Contact forces on a line: energy bounds for AAAABB with masses 3 : 1

Particles on a continuous line, at zero total momentum, have H = Σpᵢ²/2mᵢ − Σgᵢⱼ δ(xᵢ − xⱼ), with ħ = 1, masses m_A = 3 and m_B = 1, and couplings g_AA = 3, g_AB = 1 and g_BB = 3. Like particles are bosons. Bound the bottom E of the spectrum of AAAABB, and test its stability.

Bounds given as decimals are rounded outwards (lower ones down, upper ones up), and decimal values of ε down. Percentages come from the printed numbers.

Pairs. If the kinetic energy is shared out as Σaᵢⱼpᵢⱼ², with pᵢⱼ conjugate to xᵢ − xⱼ, each attractive pair contributes at least −g²/4a. With μ the reduced mass, the naive a = 1/(10μ) drops the pairs' overall motion, and Hall and Post's a = (mᵢ + mⱼ)/(2μΣm) does not. Their optimized version also mixes spectators' momenta into each pᵢⱼ (particles are numbered alphabetically). Percentages are gaps to the best upper bound, relative to its size.
The attractive pairs AA, AB and BB get a = (1/15, 2/15, 1/5) and E ≥ 6 × (−135/4) + 8 × (−15/8) − 45/4 = −915/4 (168%), or a = (1/7, 4/21, 1/7) and E ≥ 6 × (−63/4) + 8 × (−21/16) − 63/4 = −483/4 (42%). With p₁₂ = (p₁ − p₂)/2, p₁₅ = (p₁ − p₅)/2 + (2/5)(p₂ + p₃ + p₄) + (1/4)p₆ and p₅₆ = (p₅ − p₆)/2, the shares can be a = (0.16425, 0.12052, 0.45764), rounded down, and E ≥ −103.71 (22%).

Orderings. Cut space into the orderings of the particles, and split each contact's g into shares y and y′ for the two orderings that meet there. In one ordering, give the particles numbers u that step up by y from left to right. Completing the squares |∂ᵢΨ + 2mᵢuᵢΨ|², with Σmu shifted to 0, absorbs those shares and leaves the energy ε = −2[Σmu² − (Σmu)²/Σm], so E ≥ min ε. One choice is y = g/2. Another is Barta's, 2mᵢuᵢ = −∂ᵢ ln ψ for ψ = exp(−Σκᵢⱼ|xᵢ − xⱼ|) with κ = μg, and then ε is ψ's local energy. Mirror images are counted together.
Here κ = 9/2 (AA), 3/4 (AB) and 3/2 (BB).
ordering | ε for y = g/2 | 2mu from ψ | its ε
AAAABB | −447/4 | −15, −6, 3, 12, 3/2, 9/2 | −321/4
AAABAB | −1909/28 | −15, −6, 3, 0, 27/2, 9/2 | −171/2
AAABBA | −447/4 | −15, −6, 3, 0, 3, 15 | −87
AABAAB | −1753/28 | −15, −6, −3/2, 9/2, 27/2, 9/2 | −177/2
AABABA | −1189/28 | −15, −6, −3/2, 9/2, 3, 15 | −90
AABBAA | −447/4 | −15, −6, −3/2, 3/2, 6, 15 | −357/4
ABAAAB | −2029/28 | −15, −3, −9/2, 9/2, 27/2, 9/2 | −357/4
ABAABA | −199/4 | −15, −3, −9/2, 9/2, 3, 15 | −363/4
BAAAAB | −391/4 | −9/2, −27/2, −9/2, 9/2, 27/2, 9/2 | −351/4
Halving is limited by AAAABB, where u = (0, 3/2, 3, 9/2, 5, 13/2) and E ≥ −2[647/4 − (77/2)²/14] = −447/4 (31%). Barta's choice is limited by ABAABA, and gives E ≥ −363/4 (6.5%).

Best shares. Maximizing min ε, with y + y′ ≥ g at each contact, is a convex problem, whose solution is rounded here. The last column compares its multipliers with the orderings' probabilities in the best one-term trial state, each rounded so that they add up to 1.
ordering | y | ε | probability
AAAABB | 1.5, 1.5, 1.5, −0.869, 1.5 | −85.32 | 0.307 / 0.340
AAABAB | 1.5, 1.5, −0.179, 1.869, 0.19 | −85.31 | 0.126 / 0.128
AAABBA | 1.5, 1.5, −0.391, 1.5, 0.81 | −85.32 | 0.041 / 0.039
AABAAB | 1.5, 0.489, 1.179, 1.5, 0.112 | −85.30 | 0.106 / 0.105
AABABA | 1.5, 0.293, 1.391, 0.797, 0.888 | −85.33 | 0.034 / 0.032
AABBAA | 1.5, 0.203, 1.5, 0.203, 1.5 | −85.36 | 0.015 / 0.014
ABAAAB | 1.14, 0.511, 1.5, 1.5, 0.041 | −85.35 | 0.128 / 0.123
ABAABA | 0.959, 0.707, 1.5, 0.707, 0.959 | −85.29 | 0.020 / 0.019
BAAAAB | −0.14, 1.5, 1.5, 1.5, −0.14 | −85.31 | 0.223 / 0.200
So E ≥ −85.36, and with six decimals in y, E ≥ −85.315 (0.10%, 0.08 s).

Upper bounds. The state exp(−Σ c × gap between neighbours) is continuous if each rate c depends only on the two groups that the gap separates, and an ordering then has weight Π1/c, as does its mirror image.
Barta's ψ has c = 15 (A|AAABB), 9/2 (B|AAAAB), 21 (AA|AABB), 18 (AB|AAAB), 6 (BB|AAAA), 18 (AAA|ABB) and 45/2 (AAB|AAB), and the weighted mean of its ε gives E ≤ −85.04. Rates (15, 4.6, 21, 18, 6.8, 18, 22) give −85.113, and a sum of six such terms gives −85.230 (4.6 s).

Result. The same method bounds the fragments, whose energies are the break-up thresholds. For the whole cluster, −85.315 ≤ E ≤ −85.230. The thresholds obey E(AAAAB) ≥ −73.259, E(AAAA) + E(BB) ≥ −69.750, E(AAABB) ≥ −38.651 and E(ABB) + E(AAA) ≥ −30.728, and the rest are no lower than the last, so AAAABB is stable by at least 11.